Proving the ground-state spin of a dimer of edge-sharing t₂g ions with four electrons as Hund's coupling varies

The cluster has six orbitals and four electrons, with model parameters in eV:
- ion A: orbitals xz, yz and xy at ε = 0, with xz and yz raised by 0.5; U = 1.5, J = 0.3
- ion B: orbitals xz, yz and xy at ε = −0.5, with xz and yz raised by 0.5; U = 1.5, J = 0.3
Each atom has Σ εᵢnᵢ + U Σ nᵢ↑nᵢ↓, plus Kanamori's (U − 5J/2)nᵢnⱼ − 2J Sᵢ·Sⱼ + J(c†ᵢ↑c†ᵢ↓cⱼ↓cⱼ↑ + h.c.) for each pair of its orbitals. The hopping −t Σσ (c†ᵢσ cⱼσ + h.c.) has t = 0.4 for A(xy)–B(xy); t = −0.2 for A(xz)–B(yz) and A(yz)–B(xz).

Let H(λ) be this Hamiltonian with J multiplied by λ. E(S) is the finite model's lowest energy with four electrons and total spin S. Which spin is lowest at each point of 0.2 ≤ λ ≤ 0.6?

Lower bounds are rounded down, intervals where the spin is proved are rounded inwards, and those that contain a crossing outwards. Percentages come from the printed intervals.

Values on a grid prove nothing in between, but each E is a minimum of functions linear in λ, and so is concave. It therefore lies above the chord through any two lower bounds, between their points, and below the straight line ⟨H(λ)⟩ of any one trial state, whose slope is that state's energy of the J terms per unit λ. The lower bounds below come from verified Cholesky factorizations (the numbers of multiplets are 105 for S = 0 and 105 for S = 1; 0.1 s in all), and the lines from the lowest state at each point, rounded upwards.

λ | E(0) ≥ | line above E(0) | E(1) ≥ | line above E(1) | other spins ≥
0.2 | 1.9802 | 2.0231 − 0.2137λ | 2.0673 | 2.2769 − 1.0475λ | 2.5142
0.3 | 1.9459 | 2.1167 − 0.5691λ | 1.9611 | 2.284 − 1.0759λ | 2.3246
0.32 | 1.9328 | 2.1714 − 0.7454λ | 1.9307 | 2.4469 − 1.6128λ | 2.2865
0.4 | 1.8355 | 2.4789 − 1.6082λ | 1.8002 | 2.46 − 1.6494λ | 2.1335
0.6 | 1.5068 | 2.5107 − 1.673λ | 1.4611 | 2.5067 − 1.7425λ | 1.7450

The lines above E(1) from λ = 0.4 and 0.6 meet at λ ≈ 0.50161, at a height of 1.6326. The nearest rival chord, under E(0), is at 1.6685 there and clears both ends too, so S = 1 on that whole interval. Between λ = 0.3 and 0.32, the chord under E(1) minus the line 2.1167 − 0.5691λ above E(0) goes from 0.01513 to −0.003888, which gives S = 0 from 0.3 up to 0.315. The points were chosen one at a time, each near the middle of a long stretch that was still open. Using every interval's chords and the lines from its two ends, they decide this much:

point added | proved | share of the range left open
0.2 and 0.6 | S = 0 on (0.2, 0.266); S = 1 on (0.519, 0.6) | 63%
0.4 | S = 0 on (0.2, 0.277); S = 1 on (0.362, 0.6) | 21%
0.3 | S = 0 on (0.2, 0.314); S = 1 on (0.336, 0.6) | 5.5%
0.32 | S = 0 on (0.2, 0.31719); S = 1 on (0.31792, 0.6) | 0.18%

The singlet and the triplet cross somewhere in 0.31719 ≤ λ ≤ 0.31792. At λ = 0.32 their lines' slopes are −0.7454 and −1.6128, so raising λ favours the triplet.